First stop band of a dielectric stack of three layers

An infinite stack of period 1 has thicknesses d = 0.1, 0.3 and 0.6 and permittivities ε = 1, 2 and 4. Let ν be the period over the vacuum wavelength, and λ = (2πν)². At normal incidence −(p u′)′ = λ w u, with p = 1 and w = ε. Bound the edges ν₁ and ν₂ of the first gap.

Bounds are rounded outwards (lower ones down, upper ones up). Percentages come from the printed numbers, and those after “at least” are rounded down.

The edges are the two lowest antiperiodic eigenvalues λⱼ = 1/xⱼ, and by Hadamard's theorem the period's transfer matrix has (2 + tr T)/4 = Π(1 − λxⱼ). A layer with r = d/p, m = wd and φ² = λrm multiplies (u, pu′) by [[cos φ, r sin φ/φ], [−λm sin φ/φ, cos φ]]. The running product T is a power series with exact rational coefficients, shown here cut short and rounded:

through layer | r | m | T₁₁ | T₁₂ | T₂₁ | T₂₂
1 | 0.1 | 0.1 | 1 − 0.005λ + 4.1667×10⁻⁶λ² | 0.1 − 0.00016667λ | −0.1λ + 0.00016667λ² | 1 − 0.005λ + 4.1667×10⁻⁶λ²
2 | 0.3 | 0.6 | 1 − 0.125λ + 0.0027542λ² | 0.4 − 0.019667λ | −0.7λ + 0.030167λ² | 1 − 0.155λ + 0.0037042λ²
3 | 0.6 | 2.4 | 1 − 1.265λ + 0.29805λ² | 1 − 0.54467λ | −3.1λ + 1.4102λ² | 1 − 1.835λ + 0.47930λ²

The full, unrounded product has
(2 + tr T)/4 ≈ 1 − 0.775 λ + 0.1943396 λ² − 0.01940562 λ³ + 0.001036365 λ⁴ − 3.439617×10⁻⁵ λ⁵ + …

The xⱼ are the Green's operator's eigenvalues, all positive, and Newton's identities give its traces sₙ = Σ xⱼⁿ:
s₁ = Σr Σm/4 = 1×3.1/4 = 0.775
s₂ ≈ 0.775 s₁ − 0.1943396 × 2 ≈ 0.2119458
s₃ ≈ 0.775 s₂ − 0.1943396 s₁ + 0.01940562 × 3 ≈ 0.07186167
s₄ ≈ 0.775 s₃ − 0.1943396 s₂ + 0.01940562 s₁ − 0.001036365 × 4 ≈ 0.02539723
s₅ ≈ 0.775 s₄ − 0.1943396 s₃ + 0.01940562 s₂ − 0.001036365 s₁ + 3.439617×10⁻⁵ × 5 ≈ 0.009199023

Since x₁ ≤ s₁, ν₁ ≥ 0.180 (Lyapunov, Krein). The ratio sₙ/sₙ₋₁ bounds x₁ from below, being a weighted mean of the xⱼ. Likewise the roots of (s₃ − xs₂)(s₅ − xs₄) = (s₄ − xs₃)² are Ritz values, and bound x₁ and x₂ from below. From these s₂ to s₅, x² − 0.569667x + 0.0733204 ≈ 0, so x₁ ≥ 0.37320 and x₂ ≥ 0.196. Each leaves less of s₅ for the other: x₁⁵ + x₂⁵ ≤ s₅, with x₂ ≤ x₁, gives x₁ ≤ 0.38903 and x₂ ≤ 0.288. The exact traces confirm all four. Without rounding, in terms of ν = 1/(2π√x), and ending at other traces, against a true gap of about 0.060756 (uncertified, from the roots of 2 + tr T):

last trace | ν₁ | ν₂ | share of the gap proved
1 | ≥ 0.180 | ≥ 0.255 | none
2 | [0.234, 0.305] | ≥ 0.278 | none
3 | [0.246, 0.274] | ≥ 0.281 | 11.5%
4 | [0.251, 0.267] | [0.285, 0.667] | 29.6%
5 | [0.2551, 0.2606] | [0.296, 0.360] | 58.3%
6 | [0.25697, 0.25769] | [0.312, 0.324] | 89.4%
7 | [0.257231, 0.257297] | [0.3170, 0.3187] | 98.3%
8 | [0.2572554, 0.2572613] | [0.31788, 0.31811] | 99.8%
9 | [0.2572576, 0.2572582] | [0.317996, 0.318026] | 99.97%

Nine traces take 48 ms and forbid 0.2572582 < ν < 0.317996, a band 21% as wide as its central frequency. By their upper bounds, the two edges supply at least 49% and 32% of s₁, and 78% and 21% of s₃. The travel time is Σ√(rm) ≈ 0.100 + 0.424 + 1.20, so Bragg's condition gives ν ≈ 0.290, inside the gap.